An organic radical with 16 nuclei, in a field

An electron spin 1/2 has H = 200 Sᶻ + Σ A S·I (model values, MHz) with 2 × ¹³C (I = 1/2, A = 60), 4 × ¹³C (I = 1/2, A = 5), 4 × ¹H (I = 1/2, A = 1) and 6 × ¹³C (I = 1/2, A = −30). Bound the lowest energy E at M = Sᶻ + Σ Iᶻ = −11/2, −1/2 and 5/2.

Bounds are rounded outwards (lower ones down, upper ones up), and the pieces' minima and the coefficients in Hψ/ψ are rounded down. Gains and percentages come from the printed bounds.

A star of bonds has no sign problem, so by Perron–Frobenius each group's total spin K is maximal in the lowest state, K = (1, 2, 2, 3). Give each a piece A S·K + βSᶻ − μm, with m = Sᶻ + Kᶻ. These sum to H − μM if Σβ = 200 + 3μ, and then E ≥ μM + the sum of their minima. Their lower Breit–Rabi levels are −A/4 − μm − ½√(A²(K+½)² + 2Aβm + β²), or AK/2 ± β/2 − μm in the stretched states m = ±(K+½). With μ = 0, β = (180, 17, 3, 0) gives E ≥ −128.248 − 14.482 − 2.713 − 45.000 = −190.443 at every M.

Barta's bound is E ≥ min Hψ/ψ for any ψ > 0, with the off-diagonal elements made negative. View a group as 2K qubits with n up, and take ψ = Π zⁿ. To the diagonal energy, flip-flops add −Σ|A|z(2K − n)/2 with the electron up, and −Σ|A|n/(2z) with it down.

M = −11/2. The basis state Sᶻ = −1/2, Kᶻ = (1, −1, −2, −3) gives E ≤ −(200 + 60×1 − 5×1 − 1×2 + 30×3)/2 = −171.5. With μ = −3.5 the minima are:
  A = 60, β = 180, at m = 1/2: −15 + 1.75 − ½√(90² + 10800 + 180²) ≥ −126.498
  A = 5, β = 31, at m = −3/2: −1.25 − 5.25 − ½√(12.5² − 465 + 31²) ≥ −19.270
  A = 1, β = −1, at m = −5/2 (stretched): 1 + 0.5 − 8.75 ≥ −7.250
  A = −30, β = −20.5, at m = −7/2 (stretched): −45 + 10.25 − 12.25 ≥ −47.000
So E ≥ −126.498 − 19.270 − 7.250 − 47.000 + 19.25 = −180.768. With z = (3.4, 1.5, 0.14, 0.78), Hψ/ψ is at least:
  electron up, Σn = 2: −180.48 + 132n₁ + 6.25n₂ + 0.57n₃ − 3.3n₄, least at (0, 0, 0, 2): −187.08
  electron down, Σn = 3: −109 − 38.824n₁ − 4.167n₂ − 4.072n₃ − 4.231n₄, least at (2, 0, 0, 1): −190.879
So E ≥ −190.879 by Barta. Diagonalizing 29 states certifies [−177.8676, −177.8675], with ⟨Kᶻ⟩ ≈ (0.96, −1.00, −2.00, −2.98).

M = −1/2. The basis state Sᶻ = −1/2, Kᶻ = (1, 2, 0, −3) gives E ≤ −(200 + 60×1 + 5×2 + 30×3)/2 = −180. With μ = −0.5 the minima are:
  A = 60, β = 178, at m = 1/2: −15 + 0.25 − ½√(90² + 10680 + 178²) ≥ −127.071
  A = 5, β = 17, at m = 3/2: −1.25 + 0.75 − ½√(12.5² + 255 + 17²) ≥ −13.732
  A = 1, β = 6.5, at m = −1/2: −0.25 − 0.25 − ½√(2.5² − 6.5 + 6.5²) ≥ −3.741
  A = −30, β = −3, at m = −7/2 (stretched): −45 + 1.5 − 1.75 ≥ −45.250
So E ≥ −127.071 − 13.732 − 3.741 − 45.250 + 0.25 = −189.544. With z = (3.1, 3.1, 2.5, 1), Hψ/ψ is at least:
  electron up, Σn = 7: −203 + 123n₁ + 10.25n₂ + 1.75n₃, least at (0, 0, 1, 6): −201.25
  electron down, Σn = 8: −109 − 39.678n₁ − 3.307n₂ − 0.7n₃, least at (2, 4, 2, 0): −202.984
So E ≥ −202.984 by Barta. Diagonalizing 131 states certifies [−185.9961, −185.9960], with ⟨Kᶻ⟩ ≈ (0.97, 2.00, 0.0001, −2.98).

M = 5/2. The basis state Sᶻ = −1/2, Kᶻ = (1, 2, 2, −2) gives E ≤ −(200 + 60×1 + 5×2 + 1×2 + 30×2)/2 = −166. With μ = 7 the minima are:
  A = 60, β = 130, at m = 1/2: −15 − 3.5 − ½√(90² + 7800 + 130²) ≥ −109.054
  A = 5, β = 11, at m = 3/2: −1.25 − 10.5 − ½√(12.5² + 165 + 11²) ≥ −22.265
  A = 1, β = 5, at m = 3/2: −0.25 − 10.5 − ½√(2.5² + 15 + 5²) ≥ −14.151
  A = −30, β = 75, at m = −5/2: 7.5 + 17.5 − ½√(105² + 11250 + 75²) ≥ −58.517
So E ≥ −109.054 − 22.265 − 14.151 − 58.517 + 17.5 = −186.487. With z = (2.89, 4.47, 26.3, 1.91), Hψ/ψ is at least:
  electron up, Σn = 10: −333.6 + 116.7n₁ + 13.675n₂ + 13.65n₃ + 13.65n₄, least at (0, 0, 4, 6): −197.1
  electron down, Σn = 11: −109 − 40.381n₁ − 3.06n₂ − 0.52n₃ + 7.146n₄, least at (2, 4, 4, 1): −196.936
So E ≥ −197.1 by Barta. Diagonalizing 100 states certifies [−176.672, −176.671], with ⟨Kᶻ⟩ ≈ (0.95, 2.00, 2.00, −1.98).

Each bound's distance from the upper end of E's enclosure, relative to that end's gain below the basis state. The last two bounds optimize a log ψ that is quadratic in the n's:
M | gain | pieces | Barta | quadratic, lower | quadratic, upper
−11/2 | 6.3675 | 46% | 204% | −178.39 (8.2%) | −177.8656 (0.030%)
−1/2 | 5.996 | 59% | 283% | −186.39 (6.6%) | −185.9949 (0.018%)
5/2 | 10.671 | 92% | 191% | −179.01 (22%) | −176.657 (0.13%)